Three-photon Rabi model with a Kerr term: can a converged truncation be trusted?

A doublet (σz = ±1, σ₊ = σ₋† = |↑⟩⟨↓|) couples to an untruncated oscillator a. In units of a's quantum,
H = a†a + 0.5σz + 0.0096a†²a² + 0.08(a³ + a†³)(σ₊ + σ₋).
Among the states that H connects to |0,↓⟩ (no quanta), the lowest level seems to settle when a few are kept. Is that plateau the sector's ground energy?

Bounds are rounded outwards (lower ones down, upper ones up). Gaps and percentages come from the printed numbers, and the percentage for the plateau is rounded up.

a³σ₊ annihilates |0,↓⟩, and a†³σ₊ and a†³σ₋ alternately generate |0,↓⟩, |3,↑⟩, |6,↓⟩, |9,↑⟩, |12,↓⟩, …. In this chain d(n) = ⟨n|H|n⟩ and β(n) = ⟨n−1|H|n⟩², counting sites from 0.
|6j,↓⟩: d(2j) = 6j − 0.5 + 0.0096(6j)(6j−1) = 0.3456j² + 5.9424j − 0.5, β(2j) = 0.0064(6j)(6j−1)(6j−2).
|6j+3,↑⟩: d(2j+1) = (6j+3) + 0.5 + 0.0096(6j+3)(6j+2) = 0.3456j² + 6.288j + 3.5576, β(2j+1) = 0.0064(6j+3)(6j+2)(6j+1).
Thus d = −0.5, 3.5576, 5.788, 10.1912, 12.7672, 17.516, 20.4376, 25.532, … and β = 0, 0.0384, 0.768, 3.2256, 8.448, 17.472, 31.3344, 51.072, ….

Cut after sites 1, 2, 3, 4, 6 and 8, the chain gives the upper bounds −0.50944175, −0.50973289, −0.50974800, −0.50974900, −0.50974910 and −0.50974910.

Further along, a flat wave of alternating sign has about this energy:
n | (d(n) + d(n+1))/2 | β(n+1) | β(n+2) | mean d minus both √β
2 | 7.9896 | 3.2256 | 8.448 | 3.29
4 | 15.1416 | 17.472 | 31.3344 | 5.36
10 | 40.7448 | 209.5104 | 274.176 | 9.71
20 | 97.2408 | 1524.9024 | 1757.184 | 16.3
40 | 262.0728 | 11620.6464 | 12499.2 | 42.5
100 | 1171.2888 | 176277.1584 | 181582.848 | 325
200 | 4069.0488 | 1396266.2784 | 1417244.928 | 1697
400 | 15048.5688 | 11114580.5184 | 11198009.088 | 8368

For any weight q > 0, a link can lower the energy by at most qψ(n)² + (β/q)ψ(n−1)², by a completed square. So H ≥ diag R, with R(n) = d(n) − q(n) − β(n+1)/q(n+1) and q(0) = 0. The weights q(2j) = 0.008(6j)(6j−1) and q(2j+1) = 0.008(6j+3)(6j+2) give
R(2j) = 0.3456j² + 5.9424j − 0.5 − 0.008(6j)(6j−1) − 0.8(6j+1) = 0.0576j² + 1.1904j − 1.3,
R(2j+1) = 0.3456j² + 6.288j + 3.5576 − 0.008(6j+3)(6j+2) − 0.8(6j+4) = 0.0576j² + 1.248j + 0.3096.
So the lowest energy is E ≥ R(0) = −1.3.

Now keep up to 7 sites exact. Beyond site 6, R(n) ≥ R(8) = 4.3832 ≥ x = −0.50976, so there the pivots of H − x, eliminated inwards by p(n) = d(n) − x − β(n+1)/p(n+1), are at least q(n). From q(7) = 3.36, rounding down:
p(6): 20.94736 − 51.072/3.36 → 5.74736
p(5): 18.02576 − 31.3344/5.74736 → 12.57379
p(4): 13.27696 − 17.472/12.57379 → 11.8874
p(3): 10.70096 − 8.448/11.8874 → 9.99029
p(2): 6.29776 − 3.2256/9.99029 → 5.97488
p(1): 4.06736 − 0.768/5.97488 → 3.93882
p(0): 0.00976 − 0.0384/3.93882 → 0.00001
All are positive, so E ≥ −0.50976. Each row below is a separate certificate, whose pivots keep more digits than the worked ones. With S = d(0) − E ≈ 0.00975:
last site kept | lower (pivots) | upper (chain cut there) | gap/S | time
1 | −0.543 | −0.509 | 3.5 | 6 ms
2 | −0.5130 | −0.5097 | 0.34 | 5 ms
3 | −0.509804 | −0.509748 | 0.0057 | 4 ms
4 | −0.5097542 | −0.5097490 | 5.3e-4 | 5 ms
5 | −0.50974938 | −0.50974909 | 3.0e-5 | 6 ms
6 | −0.509749136 | −0.509749102 | 3.5e-6 | 5 ms

So the plateau is the lowest level, to within 0.0004% of S. The last trial state peaks on site 0, |0,↓⟩, with ⟨a†a⟩ ≈ 0.00774 and ⟨σz⟩ ≈ −0.995 (uncertified). The first bound is short by 8105% of S.